Ten quantum particles joined as a tree with three leaves: bounds from springs

Ten distinguishable particles of mass 1 move in the two-dimensional continuum at zero total momentum. They are bonded along 1–2, 1–3, 2–5, 2–8, 3–4, 5–6, 6–7, 8–9, 9–10, and H = Σpᵢ²/2mᵢ + Σ_bonds v(r), with ħ = 1. Bound the ground-state energy E for v = −1/r and v = r⁴.

Bounds are rounded outwards (lower ones down, upper ones up), and the constants in their formulas in the safe direction. Percentages come from the printed numbers.

If the kinetic energy is at least Σap², with each p conjugate to its bond, then E is at least the sum of the lowest levels e(a) of ap² + v. The naive split divides each particle's 1/2m equally among its bonds. Any springs kr²/2 on the bonds give a split that wastes nothing: if their ground state has ⟨r²⟩ = D on a bond, then a = kD²/2 and p = Σₗ⟨rₗ·r⟩pₗ/⟨r²⟩ (optimized Hall–Post). In the tables D, a and e are rounded down in turn, and sums count each bond of a row. For k = 1 the normal modes' z = ω² solve (z³ − 5z² + 6z − 1)²(z³ − 8z² + 18z − 10) = 0, and are 0.198, 0.198, 0.830, 1.55, 1.55, 2.69, 3.25, 3.25, 4.48, so Σω = ΣD ≈ 11.7.
bonds | naive a | D | a
1–2, 2–5, 2–8 | 1/4 + 1/6 = 5/12 | 1.23943 | 0.76809
1–3, 5–6, 8–9 | 1/4 + 1/4 = 1/2 | 1.28837 | 0.82994
3–4, 6–7, 9–10 | 1/4 + 1/2 = 3/4 | 1.35737 | 0.92122

For v = −1/r, scaling gives e(a) = −1/a. The best springs obey k ∝ 1/D^(3/2), solved by iteration (0.1 s) and rounded.
bond | naive e | e at k = 1 | tuned k | D | a | e
1–2 (×3) | −2.4000 | −1.3020 | 1 | 1.2488 | 0.7797 | −1.2826
1–3 (×3) | −2.0000 | −1.2050 | 0.83 | 1.4140 | 0.8297 | −1.2053
3–4 (×3) | −1.3334 | −1.0856 | 0.63 | 1.6969 | 0.9070 | −1.1026
Summing over bonds gives E ≥ −17.2002 (naive), −10.7778 (k = 1) and −10.7715 (tuned k). Parabolas α + 0.264 kr²/2 that touch v lie above it, so envelope theory gives Σα + Σω ≤ −8.0744 + 10.4749 × √0.264, and E ≤ −2.6922. A Gaussian with variances sD has ⟨H⟩ ≤ 2.6188/s − 9.4127/√s, so E ≤ −8.4579 at s = 0.31. Write it as exp(−ρ²/4s). Any function of this hyperradius ρ sees at most −0.58196∇² − 38.243/ρ in 18 dimensions, the operator that reproduces those terms, so E ≤ −8.6958. On a tree, a product of two-body ground states has no cross terms, so E ≤ 9 e(1) ≤ −9.0000.
Thus −10.7715 ≤ E ≤ −9.0000. Relative to the best upper bound, the three splits fall short by 91%, 20% and 20%, and the envelope misses by 70%. Tuning the springs closes under 1% of the gap left at k = 1.

For v = r⁴, scaling gives e(a) ≥ 2.34482 a^(2/3). The best springs obey k ∝ D, solved by iteration (0.1 s) and rounded.
bond | naive e | e at k = 1 | tuned k | D | a | e
1–2 (×3) | 1.308 | 1.96660 | 0.94 | 1.27676 | 0.76615 | 1.96329
1–3 (×3) | 1.477 | 2.07081 | 0.97 | 1.30859 | 0.83051 | 2.07175
3–4 (×3) | 1.935 | 2.21999 | 1 | 1.35849 | 0.92274 | 2.22243
Summing over bonds gives E ≥ 14.160 (naive), 18.77220 (k = 1) and 18.77241 (tuned k). Parabolas α + 3.09 kr²/2 that touch v lie below it, so envelope theory gives Σα + Σω ≥ −5.057 + 11.483 × √3.09, and E ≥ 15.128. A Gaussian with variances sD has ⟨H⟩ ≤ 2.8710/s + 124.52 s², so E ≤ 19.064 at s = 0.226. Functions of its hyperradius see at most −0.63800∇² + 0.34589 ρ⁴ in 18 dimensions, so E ≤ 19.001. On a tree, a product of two-body ground states has no cross terms, so E ≤ 9 e(1) ≤ 21.104, as e(1) ≤ 2.34483.
Thus 18.77241 ≤ E ≤ 19.001. Relative to the best upper bound, the three splits fall short by 25%, 1.2% and 1.2%, and the envelope misses by 20%. Tuning the springs closes under 1% of the gap left at k = 1.